Free energy of polydisperse hard rods on the square lattice

Each edge of the infinite square lattice is empty (0) or carries a bond (1). A vertex has Boltzmann weight 2 with no bond; 3 with one bond; 1 with two bonds in line; and is otherwise forbidden. Bound κ = lim Z^(1/N), where Z sums these weights on a rectangle of N vertices, with the outgoing edges free. The free energy per vertex is −kT ln κ.

Bounds are rounded outwards (lower ones down, upper ones up), and the gaps between them come from the printed numbers.

Let λₙ and μₙ be the growth factors of Z per row on an open strip and on a cylinder, with rows of n vertices. Building Z column by column instead uses a matrix S that is symmetric, because the weights are mirror symmetric. Rayleigh's principle for S, with half of a strip as trial vector, gives κ^(n−m) ≥ λₙ/λₘ for even m < n, and tr Sⁿ gives κⁿ ≤ μₙ for even n (Calkin–Wilf).

Each growth factor is the top eigenvalue of a transfer matrix T, in which a row stands for the n edges that lead to the next. Rows equivalent under spatial symmetry form one class. Entry (i, j) sums the weights of all rows of class j that can follow one of class i. Rows that are forbidden, or that nothing can follow, are left out.

With no vertices a row is one free edge, so λ₀ = 2.
Strip of 1, on 0, 1: T = [9 3; 3 1], so λ₁ = 10.
Strip of 2, on 00, 01, 11: T = [41 30 9; 15 14 3; 9 6 1] has the characteristic factor x³ − 56x² + 80x + 128, so λ₂ ≈ 54.489.
Cylinder of 2, joined both ways round, on 00, 01, 11: T = [23 12 9; 6 11 3; 9 6 1] has the characteristic factor x³ − 35x² + 116x + 476, so μ₂ ≈ 30.719.
Strip of 3, on 000, 001, 010, 011, 101, 111: T = [186 132 75 90 18 27; 66 40 45 42 6 9; 75 90 25 30 27 9; 45 42 15 14 9 3; 18 12 27 18 2 3; 27 18 9 6 3 1] maps (45, 17, 20, 11, 6, 6) to (13374, 5102, 5951, 3265, 1782, 1791), so 3265/11 ≤ λ₃ ≤ 5102/17. Numerically, λ₃ ≈ 297.74.
Cylinder of 3, on 000, 001, 011, 111: T = [90 117 54 27; 39 49 39 9; 18 39 20 3; 27 27 9 1] maps (51, 23, 13, 13) to (8334, 3740, 2114, 2128), so 3740/23 ≤ μ₃ ≤ 2128/13. Numerically, μ₃ ≈ 163.08.
Strip of 4, on 0000, 0001, 0010, 0011, 0101, 0110, 0111, 1001, 1011, 1111: T = [845 606 660 396 180 225 270 117 108 81; 303 218 288 120 84 135 126 39 36 27; 330 288 335 201 165 75 90 54 99 27; 198 120 201 103 63 45 42 18 33 9; 90 84 165 63 91 45 42 18 33 9; 225 270 150 90 90 25 30 81 54 9; 135 126 90 42 42 15 14 27 18 3; 117 78 108 36 36 81 54 13 12 9; 54 36 99 33 33 27 18 6 11 3; 81 54 54 18 18 9 6 9 6 1] maps (59, 23, 26, 14, 9, 17, 9, 9, 5, 5) to (96370, 36910, 42304, 23192, 14748, 27194, 14898, 14418, 8092, 8162), so 27194/17 ≤ λ₄ ≤ 23192/14. Numerically, λ₄ ≈ 1628.1.
Cylinder of 4, on 0000, 0001, 0011, 0101, 0111, 1111: T = [431 636 468 72 216 81; 159 323 186 66 135 27; 117 186 130 36 66 9; 36 132 72 85 66 9; 54 135 66 33 29 3; 81 108 36 18 12 1] maps (25, 11, 7, 4, 4, 4) to (22523, 9742, 6325, 3496, 3557, 3589), so 3496/4 ≤ μ₄ ≤ 6325/7. Numerically, μ₄ ≈ 894.97.

Each eigenvalue lies between a Rayleigh quotient and the largest ratio (Tv)ᵢ/vᵢ of a positive vector (Collatz–Wielandt), and what follows uses those enclosures unrounded, or the exact values. The table takes the best m, and gives the least gap so far in ln κ over the estimated entropy, Δ ≈ 0.760 per vertex.
n | m | κ ≥ | κ ≤ | gap/Δ | time
1 | 0 | 5.0000 | – | – | <0.01 s
2 | 0 | 5.2196 | 5.5426 | 7.9% | <0.01 s
3 | 2 | 5.4642 | – | 1.9% | <0.01 s
4 | 2 | 5.4661 | 5.4696 | 0.084% | <0.01 s
5 | 4 | 5.4684 | – | 0.029% | <0.01 s
6 | 4 | 5.468511 | 5.468566 | 0.0013% | <0.01 s
7 | 6 | 5.468538 | – | 0.00067% | <0.01 s
8 | 6 | 5.4685392 | 5.4685405 | 3.1×10⁻⁵% | <0.01 s
9 | 8 | 5.46853954 | – | 2.3×10⁻⁵% | <0.01 s
10 | 8 | 5.468539550 | 5.468539587 | 8.9×10⁻⁷% | 0.01 s

Parity matters here: μ₃^(1/3) = 5.4634 is below κ. The trial vector may also weight the states 0, 1 along each side of the strip: (2, 1) lifts √(λ₂/λ₀) from 5.2196 to 5.4547, and (2, 1) lifts √(λ₄/λ₂) from 5.466183 to 5.468460.

Altogether 1.6990115880 ≤ ln κ ≤ 1.6990115949. With all weights raised to the powers 1 ∓ 0.0002, μ₁₀ gives κ ≤ 5.467512350 and κ ≤ 5.469567036. As ln κ is convex in that power, chords to κ ≥ 5.468539550 bound its slope, the mean log weight per vertex: 0.939278 ≤ ⟨ln w⟩ ≤ 0.939364. So the entropy has 0.759647 ≤ ln κ − ⟨ln w⟩ ≤ 0.759734.